Classical spins with off-diagonal terms on the lattice of corner-sharing octahedra, with J₁, Γ₁ and J₂

The infinite lattice of corner-sharing octahedra consists of the integer points (x, y, z) with exactly one odd coordinate, with metric R² = x² + y² + z². Each site has a classical unit vector S in three dimensions, and each pair of class 1 has the energy J₁ S·S′ − Γ₁ n_αn_β(S_αS′_β + S_βS′_α) and each pair of class 2 has the energy J₂ S·S′. For the separation (x, y, z) from S to S′, n is the shortest integer vector along it, and α, β are the axes on which n is not zero.

class | R² | example | pairs per site
1 | 2 | (1,0,0) to (0,1,0) | 4
2 | 4 | (0,1,0) to (2,1,0), ends share 2 class-1 neighbours | 2

Bound the ground-state energy per site, E₀, for (J₁, Γ₁, J₂) = (−4, −5, 1), (3, 6, −2), (3, −1, 1) and (−4, 6, 1).

Lower bounds given as decimals are rounded down. Gaps come from the printed bounds.

The Luttinger–Tisza method relaxes |S| = 1 on every site to ⟨|S|²⟩ = 1 on average. The energy is then a quadratic form in Fourier modes, so E₀ ≥ min λ(k), where λ is the lowest eigenvalue of Λ = ½ Σ M e^(ik·r), summed over the separations r from one sublattice to another, with M the matrix of a bond S·MS′. Here k·r = ux + vy + wz, and the sublattices are those of (0,0,1), (0,1,0) and (1,0,0). The nonzero upper entries are
Λ(1x,1x) = Λ(1y,1y) = Λ(1z,1z) = J₂(cos 2u + cos 2v)
Λ(1x,2x) = Λ(1y,2y) = Λ(1z,2z) = 2J₁ cos v cos w
Λ(1x,3x) = Λ(1y,3y) = Λ(1z,3z) = 2J₁ cos u cos w
Λ(1x,3z) = Λ(1z,3x) = 2Γ₁ sin u sin w
Λ(1y,2z) = Λ(1z,2y) = 2Γ₁ sin v sin w
Λ(2x,2x) = Λ(2y,2y) = Λ(2z,2z) = J₂(cos 2u + cos 2w)
Λ(2x,3x) = Λ(2y,3y) = Λ(2z,3z) = 2J₁ cos u cos v
Λ(2x,3y) = Λ(2y,3x) = 2Γ₁ sin u sin v
Λ(3x,3x) = Λ(3y,3y) = Λ(3z,3z) = J₂(cos 2v + cos 2w)

Symmetric points of the zone, with some exact eigenvalues, are:
k₁ = (0°, 0°, 0°): 2J₂ − 2J₁ (×6), 4J₁ + 2J₂ (×3)
k₂ = (90°, 0°, 0°): −2J₁ (×3), 2J₁ (×3), 2J₂ (×3)
k₃ = (90°, 90°, 0°): −2J₂ (×3), −2Γ₁ (×2), 0 (×2), 2Γ₁ (×2)
k₄ = (90°, 90°, 90°): −2Γ₁ − 2J₂ (×5), 2Γ₁ − 2J₂ (×3), 4Γ₁ − 2J₂

For (−4, −5, 1), the largest singular value of M is 9 in class 1 and 1 in class 2, so term by term E₀ ≥ −4·9 − 2·1 = −38.
In floating point, λ = −14, −8, −10, −22 at the symmetric points. The least found is −22, at k₄. A grid of N steps along each reciprocal period misses at most B(2π/N)²/8, where B sums bounds on Λ's second derivatives in those phases. With B = 27, the grids N = 8, 64, 8192 (refined only where needed, in interval arithmetic) each have the least λ = −22, and so prove E₀ ≥ −24.1, −22.033, −22.0001, in 0.4 s.
Noncoplanar spins with periods (2,2,0), (2,0,2), (0,2,2), pointing along [−1,0,0] at (1,0,0); [0,−1,0] at (0,1,0); [0,0,−1] at (0,0,1); [1,0,0] at (3,0,0); [0,1,0] at (2,1,0); [0,0,1] at (2,0,1), have energies per site, coupling by coupling, of (0, −20, −2) and E = −22. So −22.0001 ≤ E₀ ≤ −22. Relative to the size of the upper bound, the gaps were 73% (terms) and 0.00045% (Luttinger–Tisza, all from the grid and rounding).

For (3, 6, −2), the largest singular value of M is 9 in class 1 and 2 in class 2, so term by term E₀ ≥ −4·9 − 2·2 = −40.
Here λ = −10, −6, −12, −8 at the symmetric points. The least found is −12, at k₃. With B = 27, the grids N = 8, 64, 8192 each have the least λ = −12, and so prove E₀ ≥ −14.1, −12.033, −12.0001, in 4 s.
Noncoplanar spins with periods (2,2,2), (2,−2,2), (−2,2,2), pointing along [0,−1,1] at (1,0,0); [1,−1,0] at (0,1,0); [−1,0,1] at (0,0,1); [0,1,−1] at (3,0,0); [−1,−1,0] at (2,1,0); [0,1,1] at (1,2,0); [−1,1,0] at (0,3,0); [1,0,1] at (2,0,1); [−1,0,−1] at (0,2,1); [0,−1,−1] at (1,0,2); [1,1,0] at (0,1,2); [1,0,−1] at (0,0,3), have energies (0, −12, 0) and E = −12. So −12.0001 ≤ E₀ ≤ −12. The gaps were 233% (terms) and 0.00083% (Luttinger–Tisza, all from the grid and rounding).

For (3, −1, 1), the largest singular value of M is 4 in class 1 and 1 in class 2, so term by term E₀ ≥ −4·4 − 2·1 = −18.
Here λ = −4, −6, −2, −6 at the symmetric points. The least found is −6, at k₂ and k₄. With B = 12, the grids N = 8, 64, 8192 each have the least λ = −6, and so prove E₀ ≥ −6.93, −6.015, −6.0001, in 4 s.
Noncoplanar spins with periods (2,2,0), (2,0,2), (0,2,2), pointing along [1,0,0] at (1,0,0); [0,1,0] at (0,1,0); [0,0,1] at (0,0,1); [−1,0,0] at (3,0,0); [0,−1,0] at (2,1,0); [0,0,−1] at (2,0,1), have energies (0, −4, −2) and E = −6. So −6.0001 ≤ E₀ ≤ −6. The gaps were 200% (terms) and 0.0017% (Luttinger–Tisza, all from the grid and rounding).

For (−4, 6, 1), the largest singular value of M is 10 in class 1 and 1 in class 2, so term by term E₀ ≥ −4·10 − 2·1 = −42.
Here λ = −14, −8, −12, −14 at the symmetric points. The least found is −14, at k₁ and k₄. With B = 30, the grids N = 8, 64, 2048 each have the least λ = −14, and so prove E₀ ≥ −16.4, −14.037, −14.0001, in 30 s.
Parallel spins along (0,−1,0) have energies (−16, 0, 2) and E = −14. So −14.0001 ≤ E₀ ≤ −14. The gaps were 200% (terms) and 0.00071% (Luttinger–Tisza, all from the grid and rounding).